Raising a 2-RDM bound without knowing the answer: 10 electrons in 7 orbitals of difluorocarbene with its F1–C–F3 angle at 120°

Difluorocarbene (CF₂, SMILES F[C]F, with its heavy atoms numbered from the left), with its F1–C–F3 angle set to 120°. It lies in the yz plane. Bond lengths in Å: F1–C 1.30. We keep 10 electrons in 7 localized RHF/6-31G orbitals, and freeze the other 14. Filled in the mean field: 1 = σ(F1–C), 2 = px(F1), 3 = px(F3), 4 = p(F1), 5 = sp(C). Empty: 6 = px(C), 7 = σ*(F1–C).

H = Σ h_pq E_pq + ½ Σ (pq|rs)(E_pq E_rs − δ_qr E_ps), where E_pq = a_p†a_q + b_p†b_q, and a and b annihilate up and down electrons. Our bounds are for this finite model, defined by these rounded integrals, with h_pq = h_qp, (pq|rs) = (qp|rs) = (rs|pq) and all others zero. Repulsion integrals under 8 were replaced by their mean field. All energies are in millihartree.
h11 = −6550, h22 = −5668, h33 = −3797, h44 = −5734, h55 = −4063, h66 = −4164, h77 = −4674, h14 = 33, h15 = −175, h17 = −602, h23 = −14, h26 = 382, h36 = −187, h45 = 90, h47 = −11, h57 = 282
(11|11) = 942, (11|22) = 744, (11|33) = 292, (11|44) = 759, (11|55) = 426, (11|66) = 495, (11|77) = 719, (22|22) = 835, (22|33) = 243, (22|44) = 782, (22|55) = 331, (22|66) = 409, (22|77) = 574, (33|33) = 835, (33|44) = 240, (33|55) = 331, (33|66) = 409, (33|77) = 343, (44|44) = 899, (44|55) = 322, (44|66) = 387, (44|77) = 578, (55|55) = 690, (55|66) = 548, (55|77) = 497, (66|66) = 582, (66|77) = 529, (77|77) = 653
(12|12) = 74, (14|14) = 73, (15|15) = 12, (16|16) = 16, (17|17) = 180, (24|24) = 42, (26|26) = 64, (27|27) = 25, (36|36) = 64, (47|47) = 25, (56|56) = 85, (57|57) = 48, (67|67) = 35
(11|15) = 9, (11|17) = 148, (11|26) = −75, (11|36) = 50, (11|45) = −9, (11|57) = −71, (22|17) = 181, (22|23) = −13, (22|26) = −143, (22|36) = 38, (22|57) = −58, (33|14) = 12, (33|17) = −47, (33|23) = −13, (33|26) = 38, (33|36) = −143, (33|57) = 23, (44|14) = −8, (44|17) = 200, (44|23) = −12, (44|26) = −133, (44|36) = 33, (44|47) = −9, (44|57) = −60, (55|14) = −21, (55|17) = −87, (55|23) = 15, (55|26) = 60, (55|36) = 60, (55|47) = 10, (55|57) = 32, (66|15) = 12, (66|17) = −66, (66|23) = 12, (66|26) = 46, (66|36) = 46, (77|15) = 8, (77|17) = 29, (77|26) = −19, (77|36) = 47, (77|57) = −31
(12|27) = 27, (12|56) = 19, (12|67) = −29, (14|47) = 33, (15|17) = −18, (15|26) = 8, (15|57) = −18, (16|27) = −15, (16|56) = 16, (16|67) = −16, (17|23) = −12, (17|26) = −84, (17|36) = −9, (17|57) = −18, (23|26) = 9, (23|36) = 9, (24|46) = −12, (25|56) = 21, (26|57) = 12, (35|56) = 21, (56|67) = −24

We want a good lower bound on the energy E of the lowest singlet, and will compare with a trial state only at the end. The variational 2-RDM (two-electron reduced density matrix) lower bound, or bootstrap, is a semidefinite program. Its unknowns are the one- and two-body moments (expectation values), and it minimizes ⟨H⟩ under conditions that the true state meets. The moments that it finds, the minimizer, need not be those of any state. They can be taken real, and averaged over spin rotations and the changes of orbitals' signs that leave H unchanged. We start with the sum rules ⟨N⟩ = 10, ⟨E_pq N⟩ = 10⟨E_pq⟩ and ⟨S²⟩ = 0, and with ⟨O†O⟩ ≥ 0 for every O that removes two electrons (the P condition), adds two (Q) or moves one (G). At each step we try further conditions, going on to larger ones, up to a limit, if none gains much. We shortlist them by their results, and from that list keep the cheapest that gains at least nine tenths as much as the best.

For orbital 1, say, α1 = a1†a1, β1 = b1†b1, α1′ = 1 − α1, n1 = E11, m1 = 2 − n1, S1 is its spin, and z1, s1 and d1 project on zero, single and double occupation. Numbers are computed in floating point unless they are called proved. Proved bounds are rounded outwards. Unproved energies and gains can be off by 1 in their last digit, as we round them so that they add up. Working uses the printed numbers, an expectation value given without working uses the unrounded moments, and a 0 may be a small number rounded.

Step 1. P, Q and G give −29991.468. We show a few of the moments, rounded, in units of 10⁻⁴.
moment | meaning | minimizer
n6 | electrons in px(C) | 624
m5 | holes in sp(C) | 471
n7 | electrons in σ*(F1–C) | 218
m5n6 | holes in sp(C) times electrons in px(C) | 884
m1n7 | holes in σ(F1–C) times electrons in σ*(F1–C) | 270
m2n6 | holes in px(F1) times electrons in px(C) | 241
S2·S6 | spin correlation of px(F1) and px(C) | −67
S1·S7 | spin correlation of σ(F1–C) and σ*(F1–C) | −40
S1·S2 | spin correlation of σ(F1–C) and px(F1) | −19
E65² | a pair from sp(C) to px(C) | −2745
E71E62 | electrons from σ(F1–C) to σ*(F1–C) and from px(F1) to px(C) | 1434
E71² | a pair from σ(F1–C) to σ*(F1–C) | −1348

Erdahl's T1 condition is ⟨O†O + OO†⟩ ≥ 0 for any sum O of products of three annihilators. The three-body terms cancel. T2 is like T1, but for products of a creator followed by two annihilators. The negative eigenvalues of the whole T1 matrix, over spin orbitals, add up to −130 in those units, with most weight on products of the orbitals 567 (19%), 566 (9%), 117 (9%) and 157 (9%). Those of T2 add up to −1260, led by 1†56 (5%), 6†17 (5%), 5†27 (5%) and 5†17 (4%).

To find the numbered tests, we scan thousands of simple inequalities at the minimizer, and pick a few that it breaks, favouring short ones with a large estimated gain.

(1) This tests the amplitude for moving an electron from σ(F1–C) to sp(C) with the T2 operators u = b7†a1a7, v = b7†a5a7 and w = b2†a1a2, writing (u,v) for ⟨u†v + vu†⟩.
(u,u) = ⟨α1α7β7′ + α1′α7′β7⟩ = ⟨½ n7 − d7 + ⅔ S1·S7⟩ = ½(218) − 75 + ⅔(−40) ≈ 7.3
(v,v) = ⟨α5α7β7′ + α5′α7′β7⟩ = ⟨½ n7 − d7 + ⅔ S5·S7⟩ = ½(218) − 75 + ⅔(−14) ≈ 24.7
(w,w) = ⟨α1α2β2′ + α1′α2′β2⟩ = ⟨½ m2 − z2 + ⅔ S1·S2⟩ = ½(165) − 32 + ⅔(−19) ≈ 38
(u,v) = ⟨a5†a1α7 − a5†a1β7⟩ = ⟨−⅙ E51n7 − ⅓ E71E57⟩ = −⅙(93) − ⅓(−95) ≈ 16.2
(u,w) = ⟨−a2†b7†b2a7⟩ = ⟨⅔ S2·S7⟩ = ⅔(17) ≈ 11.3
(v,w) = 0
For O = 4u − 2v − w, (O,O) = 16(7.3) + 4(24.7) + 38 − 16(16.2) − 8(11.3) + 4(0) = −96, which is impossible.

T2′ extends T2 by letting each of its two squares add its own single annihilators, on any of the same orbitals, to O. Three sets in braces give the orbitals for each of O's three factors. Doublet or quartet limits O to that spin. We can ask that a few orbitals have a positive reduced density matrix, with only the electron numbers and spins that the other orbitals can complete. Its higher moments are new unknowns, shared with any other condition on those orbitals. A triangle inequality says that the probabilities of an occupation pattern on three spin orbitals and of its opposite have a nonnegative sum. The stability condition is ⟨[O†, [H, O]]⟩ ≥ 0 for every combination O of the E_pq, which keeps N and S and so can't lower the energy.
A condition's cost is its number of Lagrange multipliers: one for an equation or inequality, and r(r + 1)/2 for each spin block with r rows, which makes 3724 for P, Q and G. Its least eigenvalue is that of its matrix at the current minimizer, in the moments' units, with a row for each distinct product of operators. Its gain is the rise in the bound when we add it and solve again. A density matrix has a row for each allowed state. Higher moments are chosen to make the least eigenvalue as large as possible, even where kept conditions share them.
To search for good orbitals for a type of condition, we estimate the gains of many choices, solve with up to three of the most promising, and list the best. Other candidates may just take the orbitals of a numbered test. In all we solve with 16 conditions, and list 8.
condition | cost | least eigenvalue | gain
(1) alone | 1 | – | 0.044
quartet T2 on {1,5,7}†{2,6}{1,5,6,7} | 231 | −10 | 0.374
density matrix of {1,5,6,7} | 507 | −1.4 | 0.942
doublet T2 on {1,2,5,6,7}†{1,2}{2,7} | 630 | −8.8 | 0.104
all triangle inequalities | 728 | −0.04 | 0.001
doublet T1 on {1,6,7}{1,2,5,7}{2,5,6,7} | 741 | −11 | 0.215
T2′ on {1,4,5,7}†{1,5}{1,7} | 744 | −6.0 | 0.180
stability condition | 1225 | – | 0.000
Nothing comes from the stability condition, since P, Q and G are the same in any orbitals, so that no rotation of the minimizer can lower its energy. We keep the density matrix of {1,5,6,7}, and the bound rises to −29990.526.

Step 2. The unit is now 10⁻⁵. From here on we mostly pick moments that have changed a lot, or that a test below depends on.
moment | meaning | last minimizer | minimizer
m1m5 | holes in σ(F1–C) times holes in sp(C) | 422 | 136
S1·S3 | spin correlation of σ(F1–C) and px(F3) | −1 | 14
S2·S5 | spin correlation of px(F1) and sp(C) | −74 | −12
S3·S7 | spin correlation of px(F3) and σ*(F1–C) | 3 | −21
E71E75 | electrons from σ(F1–C) to σ*(F1–C) and from sp(C) to σ*(F1–C) | 2567 | 3318

The negative eigenvalues of T1 add up to −246, led by 177 (17%), 266 (16%), 277 (13%) and 267 (12%). Those of T2 add up to −4268, led by 5†26 (5%), 5†27 (4%), 2†15 (3%) and 2†26 (3%).

(2) The spin of σ(F1–C) can couple to px(F3) only while that holds one electron, and S1·S3 is −¾ in a singlet and ¼ in a triplet. So S1·S3 ≤ ¼ s3.
⟨¼ s3 − S1·S3⟩ = ¼(7) − 14 = −12.25, which is impossible.

(3) An odd number of electrons in σ*(F1–C) leaves a net spin. With Y = n7 − 1 and T = 2 S3 + S7, Y + 2Tz is odd, so its square is at least 1, and averaging over rotations gives 3Y² + 4T² ≥ 3.
⟨Y²⟩ = ⟨1 − n7 + 2 d7⟩ = 100000 − 2127 + 2(662) = 99197
⟨T²⟩ = ⟨3 s3 + ¾ s7 + 4 S3·S7⟩ = 3(7) + ¾(804) + 4(−21) = 540
⟨3Y² + 4T² − 3⟩ = 3(99197) + 4(540) − 300000 = −249, which is impossible.

Braces limit O to some orbitals.
We solve with 27 conditions, and list 12. From a long list like this one we also drop some at random, but never the best of all.
condition | cost | least eigenvalue | gain
density matrix of {1,3} | 15 | −6.3 | 0.021
(3) for every choice of orbitals | 42 | – | 0.019
T2 on {2,6}†{2,6}{1,5,7} | 378 | −35 | 0.083
T1 on {1,2,5,6,7} | 875 | −22 | 0.014
T2′ on {1,2,5,6}†{6,7}{2,6,7} | 981 | −31 | 0.092
doublet T2 on {1,2,5,6}†{2,7}{1,2,6} | 990 | −28 | 0.046
T2 on {2,3,6}†{1,5,7}{2,3,6} | 1863 | −36 | 0.116
T1 on {1,2,6,7}{1,4,5,6,7}{2,4,5,6,7} | 2556 | −34 | 0.055
T1 on {1,2,4,5,6,7} | 2695 | −34 | 0.055
doublet T1 | 6328 | −49 | 0.103
T2 on {1,2,5,6,7}†{2,6,7}{1,2,5,6,7} | 6600 | −56 | 0.171
all of T1 | 6958 | −49 | 0.103
We keep T2 on {1,2,5,6,7}†{2,6,7}{1,2,5,6,7}, and the bound rises to −29990.355.

Step 3.
moment | meaning | last minimizer | minimizer
m3 | holes in px(F3) | 305 | 306
z2 | px(F1) empty | 312 | 270
S3·S6 | spin correlation of px(F3) and px(C) | −5 | −6
S3·S7 | spin correlation of px(F3) and σ*(F1–C) | −21 | −7
E71E62 | electrons from σ(F1–C) to σ*(F1–C) and from px(F1) to px(C) | 14311 | 14648

The negative eigenvalues of T1 add up to −85, led by 177 (29%), 477 (12%), 266 (11%) and 277 (11%). Those of T2 add up to −2152, led by 5†26 (4%), 5†27 (3%), 5†57 (2%) and 2†15 (2%).

(4) W = S3·S6 − S1·S3 vanishes unless px(F3) has an unpaired electron. If only orbital 6 has one too, W ≥ −¾, and if only 1 has, W ≥ −¼. If both have, W is 0 in the quartet and ±½√3 in the doublets. So, rounding down, W ≥ −⅞ s3.
⟨⅞ s3 + S3·S6 − S1·S3⟩ = −4, which is impossible.

We solve with 14 conditions, and list 11.
condition | cost | least eigenvalue | gain
(4) alone | 1 | – | 0.002
density matrix of {1,3,6} | 91 | −0.58 | 0.006
density matrix of {1,4,5,7} | 507 | −1.1 | 0.078
all triangle inequalities | 728 | 0.50 | 0.000
T1 on {1,2,4,5,7} | 875 | −6.4 | 0.005
stability condition | 1225 | – | 0.000
T2 on {2,3,6}†{1,5,7}{2,3,6} | 1863 | −7.2 | 0.016
doublet T1 | 6328 | −22 | 0.032
all of T1 | 6958 | −22 | 0.032
doublet T2 on {1,2,3,5,6}†{2,3,5}{1,2,3,6,7} | 8515 | −8.9 | 0.012
T2′ on {1,2,4,5,6}†{1,5,6,7}{2,3,6,7} | 14080 | −38 | 0.154
The last addition has cut the gain of T2 on {2,3,6}†{1,5,7}{2,3,6} from 0.116 to 0.016. We keep T2′ on {1,2,4,5,6}†{1,5,6,7}{2,3,6,7}, and the bound rises to −29990.201.

Step 4. The unit is now 10⁻⁴.
moment | meaning | last minimizer | minimizer
d6 | px(C) doubly occupied | 248 | 245
n6 | electrons in px(C) | 599 | 593
m2n6 | holes in px(F1) times electrons in px(C) | 206 | 200
E75² | a pair from sp(C) to σ*(F1–C) | −645 | −648
E71E26 | electrons from σ(F1–C) to σ*(F1–C) and from px(C) to px(F1) | −186 | −184

The negative eigenvalues of T1 add up to −9, led by 177 (34%), 277 (12%), 167 (10%) and 477 (9%). Those of T2 add up to −141, led by 5†17 (3%), 5†27 (3%), 5†57 (2%) and 5†47 (2%).

condition | cost | least eigenvalue | gain
density matrix of {1,4,5,7} | 507 | −0.13 | 0.049
stability condition | 1225 | – | 0.000
doublet T1 | 6328 | −2.5 | 0.041
all of T1 | 6958 | −2.5 | 0.041
T2′ on {1,2,4,5,6,7}†{2,5,6,7}{1,2,4,5,6,7} | 24480 | −3.9 | 0.184
We keep T2′ on {1,2,4,5,6,7}†{2,5,6,7}{1,2,4,5,6,7}, and the bound rises to −29990.017.

Step 5.
moment | meaning | last minimizer | minimizer
n6 | electrons in px(C) | 593 | 586
m5n7 | holes in sp(C) times electrons in σ*(F1–C) | 88 | 80
n6n7 | electrons in px(C) times electrons in σ*(F1–C) | 106 | 94
E71E26 | electrons from σ(F1–C) to σ*(F1–C) and from px(C) to px(F1) | −184 | −181
E71E63 | electrons from σ(F1–C) to σ*(F1–C) and from px(F3) to px(C) | 179 | 209

The negative eigenvalues of T1 add up to −2, led by 177 (36%), 277 (20%), 477 (12%) and 567 (9%). Those of T2 add up to −49, led by 3†37 (6%), 6†67 (4%), 3†17 (3%) and 3†35 (3%).

condition | cost | least eigenvalue | gain
density matrix of {1,4,5,7} | 507 | −0.01 | 0.008
doublet T1 | 6328 | −0.52 | 0.002
quartet T2 on {1,2,4,5,6,7}†{1,3,4,5,6,7}{2,3,4,5,6,7} | 8001 | −0.33 | 0.014
T2 on {1,2,3,4,5,6,7}†{1,2,5,6,7}{1,3,5,6,7} | 34006 | −1.2 | 0.034
We keep T2 on {1,2,3,4,5,6,7}†{1,2,5,6,7}{1,3,5,6,7}, and the bound rises to −29989.983.

We stop here, as the conditions' gains have become small next to their total so far.

How much is still missing? The bound has risen by 1.485, while the sum of T2's negative eigenvalues, in units of 10⁻⁴, has gone from −1260 to −10. But that sum can't see what T2 itself misses, so a small one doesn't mean a small gap. To know, we need an upper bound.
A configuration lists the number of electrons in each orbital. The upper bound comes from a trial state, here the lowest singlet eigenvector, at −29989.811. Its main configurations, with their weights rounded down, are 2222200 95.9%, 2222020 1.9%, 1122211 0.57%, 0222202 0.40%, 2122210 0.24%, 2022220 0.20%. So the gap was 1.657 and is now 0.172, with 90% of it closed.

These five additions cost 79673. Leaving out each addition in turn would lose 0.010, 0.000, 0.002, 0.105 and 0.034. So T2 on {1,2,5,6,7}†{2,6,7}{1,2,5,6,7} could now be dropped. For comparison, P, Q and G would leave 1.210 with all of T1 at a cost of 6958, or 0.034 with all of T2′ at a cost of 74781.

For the conditions that we kept, the Lagrange multipliers write H as a constant plus terms with nonnegative expectation values (a sum-of-squares certificate, too long to print). Rounding them and the trial state, checking in exact arithmetic and rounding the result outwards proves −29989.983 ≤ E ≤ −29989.811.
Evaluating the certificate in the trial state shows where the remaining gap is, rounded so as to add up: 0.003 in P, 0.012 in Q, 0.046 in G, 0.006 in the density matrix of {1,5,6,7}, 0.011 in T2′ on {1,2,4,5,6}†{1,5,6,7}{2,3,6,7}, 0.051 in T2′ on {1,2,4,5,6,7}†{2,5,6,7}{1,2,4,5,6,7} and 0.043 in T2 on {1,2,3,4,5,6,7}†{1,2,5,6,7}{1,3,5,6,7}. The other condition has under 0.001.